Six-state clock model on the checkerboard lattice, with J₁, J₂, J₂′ and J₃

The infinite checkerboard lattice consists of the integer points (x, y) with x + y odd, with metric R² = x² + y². Only symmetries that also keep the grid of points with x and y both even count. Each site has an angle φ that is a multiple of 60°, and H = Σ 2J cos(φᵢ − φⱼ), counting each pair once, with couplings labelled by symmetry class.

class | R² | example | pairs per site
1 | 2 | (1,0) to (0,1) | 2
2 | 4 | (−1,0) to (1,0) | 1
2′ | 4 | (0,1) to (2,1) | 1
3 | 8 | (−1,0) to (1,2) | 2

Bound the ground-state energy per site, E₀, for (J₁, J₂, J₂′, J₃) = (3, 2, −1, 1), (4, 2, 1, −1), (3, −1, 1, 2), (−3, 1, −2, 1) and (4, 1, 2, 1).

With spatial averages C = ⟨2cos(φᵢ − φⱼ)⟩, the energy per site is E = 2J₁C₁ + J₂C₂ + J₂′C₂′ + 2J₃C₃. An inequality that holds in every state of a small cluster can be averaged over all the cluster's symmetry images. That makes it a linear constraint on these moments in any configuration, periodic or not. Below, a, b, c, … are the values on a cluster's sites, in order, and brackets give the classes of their pairs. Each step adds a constraint that the last optimum violates, and minimizes E again. The steps were picked from a wider search, with the final certificate known.

For (3, 2, −1, 1), E = 6C₁ + 2C₂ − C₂′ + 2C₃. Term by term, E ≥ −22 at the moments (C₁, C₂, C₂′, C₃) = (−2, −2, 2, −2).
On the straight row a (0,−1), b (1,0), c (2,1) [ab, bc in class 1; ac in 3], with [ab] for 2cos(a − b), 3[ab] + 2[ac] + 3[bc] ≥ −8 in all 6³ states, so L₁ = 4 + 3C₁ + C₃ ≥ 0. It was −4 at the last optimum; now linear programming gives E ≥ −14 at (−2, −2, 2, 2).
On the right triangle a (−1,0), b (1,0), c (0,1) [ac, bc in 1; ab in 2], 2[ab] + [ac] + [bc] ≥ −4 in all 6³ states, so L₂ = 2 + C₁ + C₂ ≥ 0. It was −2; now E ≥ −38/3 at (−2/3, −4/3, 2, −2).
On the sites of L₁, [ab] + 2[ac] + [bc] ≥ −4 in all 6³ states, so L₃ = 2 + C₁ + C₃ ≥ 0. It was −2/3; now E ≥ −12 at (−1, −1, 2, −1).
On the square a (0,−1), b (−1,0), c (1,0), d (0,1) [ab, ac, bd, cd in 1; ad, bc in 2], [ab] + [ac] + [ad] + [bc] + [bd] + [cd] ≥ −4 in all 6⁴ states, so L₄ = 2 + 2C₁ + C₂ ≥ 0. It was −1; now E ≥ −10 at (−1, 0, 2, −1).
The certificate is E + 10 = 2L₃ + 2L₄ + (2 − C₂′), in which no term is negative. From above, a search of periodic cells suggests φ = 300° at (1,0), (1,2); φ = 240° at (0,1), (2,1); φ = 120° at (3,0), (3,2); otherwise φ = 60°, with periods (4,0), (0,4) (8-site 2×2 cell). Per cell 2cos(φᵢ − φⱼ) sums to 0 over 16, −16 over 8, 16 over 8 and −32 over 16 pairs, and the moments are (0, −2, 2, −2), so E₀ = −10.
Relative to the ordering energy (a uniformly random configuration’s energy minus this one’s), 10, the gap went 120%, 40%, 27%, 20%, 0, and dropping one constraint reopens it to 13% (L₃) or 20% (L₄). The simpler choice of φ = 240° where y ≡ 0 mod 3; φ = 120° for 1; otherwise φ = 0° (6-site cell) has moments (−1, 1/2, 1/2, −1), so the certificate's nonzero terms are L₄ = 1/2 and 2 − C₂′ = 3/2, and it lies 2·(1/2) + 3/2 = 5/2 above the lower bound.

For (4, 2, 1, −1), E = 8C₁ + 2C₂ + C₂′ − 2C₃. With L₁ to L₄, E ≥ −18 at (−2, 2, −2, 2).
On (−1,0), (1,0), (1,2) [ab in 2; bc in 2′; ac in 3], −[ab] − 2[ac] + [bc] ≥ −4 in all 6³ states, so L₅ = 4 − C₂ + C₂′ − 2C₃ ≥ 0. It was −4; now E ≥ −14 at (−2, 2, 2, 2).
The certificate is E + 14 = 3L₄ + L₅ + 2(2 + C₁). Take φ = 240° where x ≡ 1 mod 2; otherwise φ = 60° (2-site cell). Per cell 2cos(φᵢ − φⱼ) sums to −8 over 4, 4 over 2, 4 over 2 and 8 over 4 pairs, which matches the optimum, so E₀ = −14.
Relative to the ordering energy, 14, the gap went 29%, 0, and dropping one constraint reopens it to 43% (L₄) or 29% (L₅). For general couplings the multipliers are 2J₂′ + 2J₃ on L₁, J₂ + J₂′ on L₄, J₂′ on L₅ and 2J₁ − 2J₂ − 8J₂′ − 6J₃ on (2 + C₁). Varying J₂′ alone, the proof holds for 1 ≤ J₂′ ≤ 5/4.

For (3, −1, 1, 2), E = 6C₁ − C₂ + C₂′ + 4C₃. With L₁ to L₅, E ≥ −14 at (−1, 2, −2, −1).
On (1,0), (0,1), (2,1) [ab, ac in 1; bc in 2′], [ab] + [ac] + 2[bc] ≥ −4 in all 6³ states, so L₆ = 2 + C₁ + C₂′ ≥ 0. It was −1; now E ≥ −13 at (−1, 2, −1, −1).
On the square a (1,0), b (0,1), c (2,1), d (1,2) [ab, ac, bd, cd in 1; ad, bc in 2′], [ab] + [ac] + [ad] + [bc] + [bd] + [cd] ≥ −4 in all 6⁴ states, so L₇ = 2 + 2C₁ + C₂′ ≥ 0. It was −1; now E ≥ −12 at (−1, 2, 0, −1).
The certificate is E + 12 = 4L₃ + L₇ + (2 − C₂). Take φ = 240° at (1,0), (3,0), (0,1), (0,3); otherwise φ = 60°, with periods (4,0), (0,4) (8-site 2×2 cell). Per cell 2cos(φᵢ − φⱼ) sums to 0 over 16, 16 over 8, −16 over 8 and −32 over 16 pairs, and the moments are (0, 2, −2, −2), so E₀ = −12.
Relative to the ordering energy, 12, the gap went 17%, 8.3%, 0, and dropping one constraint reopens it to 22% (L₃) or 8.3% (L₇). The simpler choice of φ = 240° where y ≡ 0 mod 3; φ = 120° for 1; otherwise φ = 0° (6-site cell) has moments (−1, 1/2, 1/2, −1), so the certificate's nonzero terms are L₇ = 1/2 and 2 − C₂ = 3/2, and it lies 1/2 + 3/2 = 2 above the lower bound.

For (−3, 1, −2, 1), E = −6C₁ + C₂ − 2C₂′ + 2C₃. With L₁ to L₇, E ≥ −22 at (2, −2, 2, −2).
On the sites of L₁, −3[ab] + 2[ac] − 3[bc] ≥ −8 in all 6³ states, so L₈ = 4 − 3C₁ + C₃ ≥ 0. It was −4; now E ≥ −14 at (2, −2, 2, 2).
On the sites of L₂, 2[ab] − [ac] − [bc] ≥ −4 in all 6³ states, so L₉ = 2 − C₁ + C₂ ≥ 0. It was −2; now E ≥ −40/3 at (2/3, −4/3, 2, −2).
On the sites of L₁, −[ab] + 2[ac] − [bc] ≥ −4 in all 6³ states, so L₁₀ = 2 − C₁ + C₃ ≥ 0. It was −2/3; now E ≥ −13 at (1, −1, 2, −1).
On the sites of L₄, −[ab] − [ac] + [ad] + [bc] − [bd] − [cd] ≥ −4 in all 6⁴ states, so L₁₁ = 2 − 2C₁ + C₂ ≥ 0. It was −1; now E ≥ −12 at (1, 0, 2, −1).
On the square a (−1,0), b (1,0), c (−1,2), d (1,2) [ab, cd in 2; ac, bd in 2′; ad, bc in 3], −[ab] − [ac] + [ad] + [bc] − [bd] − [cd] ≥ −4 in all 6⁴ states, so L₁₂ = 2 − C₂ − C₂′ + C₃ ≥ 0. It was −1; now E ≥ −10 at (2, 2, 2, 2).
The certificate is E + 10 = 3L₁₁ + 2L₁₂. Take φ = 0° everywhere. Per cell 2cos(φᵢ − φⱼ) sums to 8 over 4, 4 over 2, 4 over 2 and 8 over 4 pairs, which matches the optimum, so E₀ = −10.
Relative to the ordering energy, 10, the gap went 120%, 40%, 33%, 30%, 20%, 0, and dropping one constraint reopens it to 30% (L₁₁) or 20% (L₁₂). For general couplings the multipliers are J₂ + 2J₃ on L₁₁, 2J₃ on L₁₂, −2J₁ − 2J₂ − 4J₃ on (2 − C₁) and −J₂′ − 2J₃ on (2 − C₂′). Varying J₃ alone, the proof holds for 0 ≤ J₃ ≤ 1. Above 1 the structure is beaten by φ = 300° at (1,0), (1,2); φ = 240° at (0,1), (2,1); φ = 120° at (3,0), (3,2); otherwise φ = 60°, with periods (4,0), (0,4) (8-site 2×2 cell), with moments (0, −2, 2, −2).

For (4, 1, 2, 1), E = 8C₁ + C₂ + 2C₂′ + 2C₃. With L₁ to L₁₂, E ≥ −10 at (−1, 0, 0, −1).
On the centred square a (0,−1), b (2,−1), c (1,0), d (0,1), e (2,1), add these lines, whose means follow the arrows:
  3([ac] + [bc] + [cd] + [ce]) → 12C₁
  2([ad] + [be]) → 4C₂
  2([ab] + [de]) → 4C₂′
  2([ae] + [bd]) → 4C₃
Over 6⁵ states the least sum is −12, so L₁₃ = 3 + 3C₁ + C₂ + C₂′ + C₃ ≥ 0. It was −1; now E ≥ −9 at (−5/4, 1/2, 1/2, −1/4).
On a (−1,0), b (1,0), c (−2,1), d (0,1), e (2,1), f (−1,2), g (1,2), add:
  4([ad] + [bd] + [df] + [dg]) + [ac] + [be] + [cf] + [eg] → 20C₁
  [ab] + [fg] → 2C₂
  2([af] + [bg]) + [cd] + [de] → 6C₂′
  2([ag] + [bf]) → 4C₃
Over 6⁷ states the least sum is −20, so L₁₄ = 10 + 10C₁ + C₂ + 3C₂′ + 2C₃ ≥ 0. It was −1; now E ≥ −17/2 at (−9/8, 1/4, 3/4, −5/8).
The certificate is E + 17/2 = (1/2)L₁ + (1/2)L₁₃ + (1/2)L₁₄. Take φ = 240° where y ≡ 0 mod 3; φ = 120° for 1; otherwise φ = 0° (6-site cell). Per cell 2cos(φᵢ − φⱼ) sums to −12 over 12, 3 over 6, 3 over 6 and −12 over 12 pairs, and the moments are (−1, 1/2, 1/2, −1), so E₀ = −17/2.
Relative to the ordering energy, 17/2, the gap went 18%, 5.9%, 0, and dropping one constraint reopens it to 1.4% (L₁), 2.0% (L₁₃) or 5.9% (L₁₄). The simpler choice of φ = 240° where x ≡ 1 mod 2; otherwise φ = 60° (2-site cell) has moments (−2, 2, 2, 2), so the certificate's nonzero terms are L₁₃ = 3 and L₁₄ = 2, and it lies (1/2)·3 + (1/2)·2 = 5/2 above the lower bound.

The searches whose results were kept took 0.2 s.